The ⁶K terms of g⁹ with Coulomb repulsion in a trap: a test of Hund's first rule by pair counting

Nine electrons occupy the 18 states of one l = 4 shell, without spin–orbit coupling. With n_λ the number of pairs of orbital angular momentum λ,
H = 100 n₀ + 37 n₁ + 25 n₂ − 2 n₃ − 5 n₄ − 21 n₅ − 14 n₆ − 21 n₇ + 26 n₈,
scaled and rounded from Coulomb repulsion between nodeless oscillator orbitals, less its monopole part. Bound E, the lowest of the nine ⁶K terms, and compare it with the term that Hund's rules pick.

Bounds are rounded outwards (lower ones down, upper ones up). Gaps and percentages come from the printed numbers.

Hund's term ¹⁰S occurs once and contains the determinant with m = 4, …, −4 up. That has n₁ = 3, n₃ = 7, n₅ = 11 and n₇ = 15, so E(¹⁰S) = −449.

Minimizing ⟨H⟩ over mean n_λ ≥ 0, under conditions that every state obeys, bounds E from below. Of the 36 pairs, spin 5/2 makes Y = n₁ + n₃ + n₅ + n₇ = S(S + 1)/2 + 3·9·7/8 = 28 triplets. L = 7 fixes X = 2 n₁ + 6 n₂ + 12 n₃ + 20 n₄ + 30 n₅ + 42 n₆ + 56 n₇ + 72 n₈ at 56 + 9·7·20 = 1316. So E ≥ −700.0, at n₅ = 294/13, n₆ = 8 and n₇ = 70/13. The squares of the charge and spin multipoles of rank k ≤ 8 can't be negative: G_k = 9 + 2 Σ R_k n_λ ≥ 0 and G′_k = 27 + 2 (Σ_(λ odd) − 3 Σ_(λ even)) R_k n_λ ≥ 0, with the 6j symbol R_k = 9(−1)^λ{4 4 λ; 4 4 k}. With v particles unpaired (the seniority), the quasi-spin Casimir gives n₀ = (9 − v)(11 − v)/36. The levels divide into 1 with v = 5, 5 with v = 7 and 3 with v = 9, so n₀ ≤ 2/3.

Each step imposes the violated condition that raises the bound most. Only the closest runners-up are named, and bounds come from the unrounded minima.
1. G₂ = 9 + (1540 n₀ + 1309 n₁ + 883 n₂ + 334 n₃ − 230 n₄ − 665 n₅ − 791 n₆ − 392 n₇ + 784 n₈)/770 is −21.5 there. Imposing G₂ ≥ 0 gives E ≥ −464.7, at n₃ = 851/99, n₄ = 8, n₅ ≈ 1.30 and n₇ ≈ 18.10. In its place, G₆ (which was −7.3) would give −629.2, G′₆ (which was −2.7) would give −680.3 and G′₅ (which was −8.5) would give −682.8.
2. G₄ = 9 + (2002 n₀ + 1001 n₁ − 299 n₂ − 949 n₃ − 467 n₄ + 581 n₅ + 721 n₆ − 784 n₇ + 196 n₈)/1001 is −16.3 there. Imposing G₄ ≥ 0 gives E ≥ −386.6, at n₂ ≈ 7.93, n₃ ≈ 0.183, n₄ ≈ 0.0680, n₅ ≈ 11.26 and n₇ ≈ 16.55. In its place, G′₃ (which was −9.1) would give −457.0 and G′₇ (which was −1.4) would give −461.3.
3. G₆ = 9 + (2860 n₀ − 143 n₁ − 1469 n₂ + 442 n₃ + 1030 n₄ − 1205 n₅ + 601 n₆ − 152 n₇ + 16 n₈)/1430 is −10.3 there. Imposing G₆ ≥ 0 gives E ≥ −381.0, at n₂ ≈ 3.22, n₃ ≈ 6.52, n₅ ≈ 9.12, n₆ = 76/25, n₇ ≈ 12.36 and n₈ ≈ 1.74. In its place, G′₂ (which was −18) would give −382.8.
Now all 16 hold. The linear program's multipliers give a certificate, in which no term after the first is negative in this sector. Using Σ n_λ = 36,
H = −37715/99 + (2304/55) n₀ + (37/33) n₁ + (22/45) n₄ + (190/9) G₂ + (2899/495) G₄ + (325/594) G₆ − (881/99) (Y − 28) + (1/264) (X − 1316) ≥ −37715/99.

The best ⁶K vector in 40 determinants, with n_λ ≈ 0.22, 1.88, 1.25, 4.94, 2.19, 8.48, 2.53, 12.70, 1.80, gives E ≤ −331.3. Its excess of 49.7 over −381.0 comes from the certificate's terms (multiplier times value in the unrounded state), led by (190/9)·1.00 for G₂ (42%), (2899/495)·2.39 for G₄ (28%), (2304/55)·0.222 for n₀ (19%), (37/33)·1.88 for n₁ (4%) and (325/594)·3.66 for G₆ (4%). The linear program (4 ms) leaves a gap of 42% of 117.7, that vector's distance to ¹⁰S. For O cubic in the fermion operators, O†O + OO† ≥ 0 has no three-body part. These T1 and T2 conditions (0.1 s) raise the bound to −353.4 (gap 19%).
So 95.6 ≤ E − E(¹⁰S) ≤ 117.7, with the lower bound from the run with T1 and T2, whose own certificate isn't printed. The ⁶K terms obey Hund's first rule, as is proved from step 2 on.

Lower and upper bounds on the lowest term of each of these types, measured from ¹⁰S:
term | how many | linear program | + T1, T2 | at most
⁶F | 8 | 67.8 | 94.9 | 119.9
⁶G | 12 | 67.9 | 94.7 | 125.7
⁶H | 10 | 67.9 | 94.9 | 136.3
⁶I | 12 | 67.9 | 95.2 | 129.3
⁶K | 9 | 68.0 | 95.6 | 117.7
⁶L | 9 | 68.1 | 96.0 | 134.8
⁶M | 6 | 68.1 | 96.5 | 121.2
⁶N | 6 | 68.2 | 97.1 | 124.0
⁶O | 3 | 68.3 | 97.8 | 146.6